A particle in a polyomino of 17 squares

· A B C D
E F G H ·
I J K L ·
M N O P Q

A to Q are unit squares. Bound the lowest eigenvalue λ of the continuum −∇² in the lettered region, with ψ = 0 on its walls. How is the kinetic energy shared between the directions?

Bounds, including the ranges in percent, are rounded outwards (lower ones down, upper ones up). Gaps and those ranges come from the printed bounds.

Enlarging the region lowers λ, so the enclosing 5×4 box gives λ ≥ π²(1/25 + 1/16) ≥ 1.011. Rounding it into a disc of the same area 17 also lowers it (Faber–Krahn), so λ ≥ 2.4048²π/17 ≥ 1.068. Along a wall-to-wall chord of length ℓ, the kinetic energy is at least π²/ℓ² per unit probability. Summed over the axis-parallel chords through a point, 1/ℓ² is 1/25 + 1/16 = 41/400 in N, O and P; 1/16 + 1/16 = 1/8 in A, B, C, F, G, H, J, K and L; 1/25 + 1/9 = 34/225 in M; 1/16 + 1/9 = 25/144 in E and I; 1/25 + 1 = 26/25 in Q; 1/16 + 1 = 17/16 in D. So λ ≥ 41π²/400 ≥ 1.011.

The inscribed 3×4 rectangle ABCFGHJKLNOP gives λ ≤ 25π²/144 ≤ 1.714. A better trial state mixes the normalized ground states of two rectangles, each extended by zero: u₁ on ABCFGHJKLNOP (3×4, level 1.714) and u₂ on EFGHIJKLMNOP (4×3, level 1.714). Where they overlap, (∫uᵢuⱼ, ∫∇uᵢ·∇uⱼ) is (0.794, 0.980) for u₁u₂. These are rounded to the safe side, and ψ = u₁ + u₂ has ∫ψ² ≥ 3.588 and ∫|∇ψ|² ≤ 5.388, so λ ≤ 1.502.

Hersch's method gives each shared edge its own number p, and adds p∫ψ² over that edge to the energy on one side and −p∫ψ² on the other, which changes nothing in total. Each square then separates into intervals with these Robin coefficients at their ends (∞ at walls), and λ is at least the lowest square's level. The table gives each interval's two coefficients and its ground state, with rounded constants and coordinates measured within the square, and adds up the exact levels, each rounded down.

square | x ends: ground state | y ends: ground state | level ≥
A | (∞, −0.2): sin(1.43x) | (−1.23, ∞): sinh(0.850(1−y)) | 2.050 − 0.723 = 1.327
B | (0.2, 0.66): cos(0.873x − 0.23) | (−0.81, ∞): sin(0.741(1−y)) | 0.761 + 0.548 = 1.309
C | (−0.66, 2.94): sin(0.438(1−x) + 0.15) | (−0.59, ∞): sin(1.06(1−y)) | 0.191 + 1.133 = 1.324
D | (−2.94, ∞): sinh(2.92(1−x)) | (∞, ∞): sin(πy) | −8.545 + 9.869 = 1.324
E | (∞, −1.25): sinh(0.888x) | (−0.18, ∞): sin(1.45(1−y)) | −0.789 + 2.093 = 1.304
F | (1.25, −0.16): sin(0.803x + 0.57) | (−0.14, 1.23): sin(0.815(1−y) + 0.59) | 0.644 + 0.664 = 1.308
G | (0.16, 0.7): cos(0.864x − 0.18) | (−0.05, 0.81): cos(0.755y + 0.066) | 0.746 + 0.569 = 1.315
H | (−0.7, ∞): sin(0.921(1−x)) | (−0.02, 0.59): cos(0.683y + 0.029) | 0.847 + 0.466 = 1.313
I | (∞, −0.82): sin(0.722x) | (0.73, 0.18): cos(0.888y − 0.69) | 0.520 + 0.788 = 1.308
J | (0.82, −0.07): cos(0.742x − 0.84) | (0.75, 0.14): cos(0.871y − 0.71) | 0.549 + 0.757 = 1.306
K | (0.07, 0.71): cos(0.808x − 0.086) | (0.75, 0.05): cos(0.809y − 0.75) | 0.652 + 0.654 = 1.306
L | (−0.71, ∞): sin(0.906(1−x)) | (0.56, 0.02): cos(0.702y − 0.67) | 0.821 + 0.492 = 1.313
M | (∞, −0.81): sin(0.741x) | (∞, −0.73): sin(0.876y) | 0.548 + 0.767 = 1.315
N | (0.81, −0.03): cos(0.771x − 0.81) | (∞, −0.75): sin(0.845y) | 0.594 + 0.713 = 1.307
O | (0.03, 0.7): cos(0.774x − 0.039) | (∞, −0.75): sin(0.845y) | 0.599 + 0.713 = 1.312
P | (−0.7, 2.94): sin(0.322(1−x) + 0.11) | (∞, −0.56): sin(1.10y) | 0.103 + 1.209 = 1.312
Q | (−2.94, ∞): sinh(2.92(1−x)) | (∞, ∞): sin(πy) | −8.545 + 9.869 = 1.324

Hence λ ≥ 1.304, set by E. Subdividing tightens this. Each row below uses the optimal p on its grid for the lower bound, and Rayleigh–Ritz with piecewise biquadratic functions for the upper one. Graded parts grow as 1:3:5:… from both ends.

parts per side | numbers p | functions | lower | upper | gap/upper | time
1 | 24 | 49 | 1.311 | 1.349 | 2.8% | 10 ms
2 equal | 116 | 233 | 1.324 | 1.345 | 1.6% | 30 ms
4 equal | 504 | 1009 | 1.3335 | 1.3426 | 0.68% | 70 ms
8 equal | 2096 | 4193 | 1.3379 | 1.3420 | 0.31% | 0.3 s
8 graded | 2096 | 4193 | 1.3395 | 1.3416 | 0.16% | 0.2 s
16 graded | 8544 | 17089 | 1.34093 | 1.34153 | 0.045% | 1.3 s

The certificate's 1.304 closes 86% of the gap between Faber–Krahn's 1.068 and the upper bound 1.34153.

Let T be the ground state's kinetic energy along the x axis. Multiplying that term by t is the same as dividing lengths along the axis by √t, and the new level is at most 1.34153 + (t − 1)T.

t | lower | upper | hence
0.25 | 0.82417 | 0.82457 | T ≤ 0.690
0.64 | 1.0991 | 1.1000 | T ≤ 0.674
0.81 | 1.2140 | 1.2150 | T ≤ 0.672
1.21 | 1.4785 | 1.4797 | T ≥ 0.652
1.44 | 1.6280 | 1.6294 | T ≥ 0.651
4 | 3.2320 | 3.2346 | T ≥ 0.630

With 1.34093 ≤ λ ≤ 1.34153, T is 48% to 51% of λ along x (the best trial state has 49.3%).